A parabolic quantum dot with Dresselhaus coupling in a magnetic field

An electron in the continuum plane has H = ½π² + 18r² + 0.75(σ_xπ_x − σ_yπ_y), with π = p + 1.75(−y, x) for a field B = 3.5, Pauli matrices σ and ħ = m = e = 1. Enclose E, the lowest level with J = L_z − σ_z/2 = 3/2.

Bounds, including intermediate ones, are rounded outwards (lower ones down, upper ones up). Relative gaps and percentages come from the printed numbers.

The Fock–Darwin frequencies are Ω = √(36 + 3.0625) = 6.25 and Ω ± B/2 = 8 and 4.5. With n₊ and n₋ circular quanta, L_z = n₊ − n₋ and the energy is 6.25 + 8n₊ + 4.5n₋. The coupling raises n₊ while turning ↓ to ↑, with the squared element (0.75·8)²(n₊ + 1)/6.25 = 5.76(n₊ + 1), and raises n₋ while turning ↑ to ↓, with 1.8225(n₋ + 1). The sector is a chain with energies aᵢ and bonds bᵢ from i to i + 1:
i | n₊, n₋, spin | aᵢ | bᵢ²
0 | 1, 0, ↓ | 14.25 | 11.52
1 | 2, 0, ↑ | 22.25 | 1.8225
2 | 2, 1, ↓ | 26.75 | 17.28
3 | 3, 1, ↑ | 34.75 | 3.645
4 | 3, 2, ↓ | 39.25 | 23.04
5 | 4, 2, ↑ | 47.25 | 5.4675
6 | 4, 3, ↓ | 51.75 | 28.8

Read as a gauge field, the coupling costs 0.5625, and the diamagnetic inequality gives H ≥ 6 − 0.5625 = 5.4375. Completing a square on each mode instead leaves 6.25 − 0.72 for ↓ and 6.25 − 0.405 for ↑, so H ≥ 5.53.

Cutting the chain gives upper bounds. For lower bounds, Cauchy–Schwarz trades each bond b of the tail for shifts −w and −b²/w of its two sites. If the tail then stays above ε, there are at most as many levels below ε as negative pivots dᵢ = aᵢ − ε − bᵢ²/dᵢ₊₁.

Keep 3 sites, with w alternating between 0.8 and 0.15 from b₂ on. Site 3 becomes 34.75 − 0.15 − 17.28/0.8 ≥ 13.00000, and site 4 becomes 39.25 − 0.8 − 3.645/0.15 ≥ 14.15000. Every two sites these rise by 5.3 and 0.35. At ε = 12.98715:
  d₂ = 13.76285 − 0.8 ≈ 12.96285
  d₁ = 9.26285 − 1.8225/12.96285 ≈ 9.122256
  d₀ = 1.26285 − 11.52/9.122256 ≈ 0.0000045
With no negative pivots, E ≥ 12.98715. The plain cut at ε = 12.98815 has
  d₂ = 13.76185
  d₁ = 9.26185 − 1.8225/13.76185 ≈ 9.1294187
  d₀ = 1.26185 − 11.52/9.1294187 ≈ −0.0000047
With one negative pivot, E ≤ 12.98815.

Keep 5 sites, with w alternating between 0.68 and 0.15 from b₄ on. Site 5 becomes 47.25 − 0.15 − 23.04/0.68 ≥ 13.21764705, and site 6 becomes 51.75 − 0.68 − 5.4675/0.15 ≥ 14.62000000. Every two sites these rise by 4.0 and 0.35. At ε = 12.98715492:
  d₄ = 26.26284508 − 0.68 ≈ 25.582845
  d₃ = 21.76284508 − 3.645/25.582845 ≈ 21.62036679
  d₂ = 13.76284508 − 17.28/21.62036679 ≈ 12.963598695
  d₁ = 9.26284508 − 1.8225/12.963598695 ≈ 9.1222591175
  d₀ = 1.26284508 − 11.52/9.1222591175 ≈ 0.0000000049
With no negative pivots, E ≥ 12.98715492. The plain cut at ε = 12.98715511 has
  d₄ = 26.26284489
  d₃ = 21.76284489 − 3.645/26.262845 ≈ 21.6240557
  d₂ = 13.76284489 − 17.28/21.6240557 ≈ 12.96373485
  d₁ = 9.26284489 − 1.8225/12.96373485 ≈ 9.122260404
  d₀ = 1.26284489 − 11.52/9.122260404 ≈ −0.0000000070
With one negative pivot, E ≤ 12.98715511.

In exact arithmetic, with gaps relative to the oscillator energy 6.25:
sites | first w | lower | upper | relative gap | seconds
1 | 1.3 | 12.9 | 14.3 | 0.22 | 0.03
2 | 0.15 | 12.986 | 13.005 | 0.0030 | 0.03
3 | 0.8 | 12.98715 | 12.98815 | 1.6e-4 | 0.04
4 | 0.15 | 12.9871545 | 12.9871619 | 1.2e-6 | 0.04
5 | 0.68 | 12.98715492 | 12.98715511 | 3.0e-8 | 0.04

The eigenstate's weights on sites 0 to 4 are about 0.8772, 0.1214, 0.0013, 4.9e-5 and 2.7e-7 (uncertified). They give ⟨σ_z⟩ ≈ −0.757. Second-order perturbation theory from site 0 gives 14.25 − 11.52/8 ≈ 12.810, which is below the best lower bound by 2.8% of 6.25.

The lowest level at six values of J:
J | without the coupling | lower | upper
3/2 | 14.25 | 12.98715 | 12.98716
1/2 | 6.25 | 5.57480 | 5.57481
−1/2 | 6.25 | 5.84093 | 5.84094
−3/2 | 10.75 | 9.99257 | 9.99258
−5/2 | 15.25 | 14.18384 | 14.18385
−7/2 | 19.75 | 18.40361 | 18.40362
Of these, J = 1/2 is the lowest. Any other J has n₊ ≥ 2 or n₋ ≥ 4, so its quanta carry at least 16. Completing squares with a share 0.2 of that energy absorbs the coupling, and leaves at least 6.25 + 0.8·16 + min(−0.72/0.2, −0.405/0.2) ≥ 15.450, so J = 1/2 is the ground state.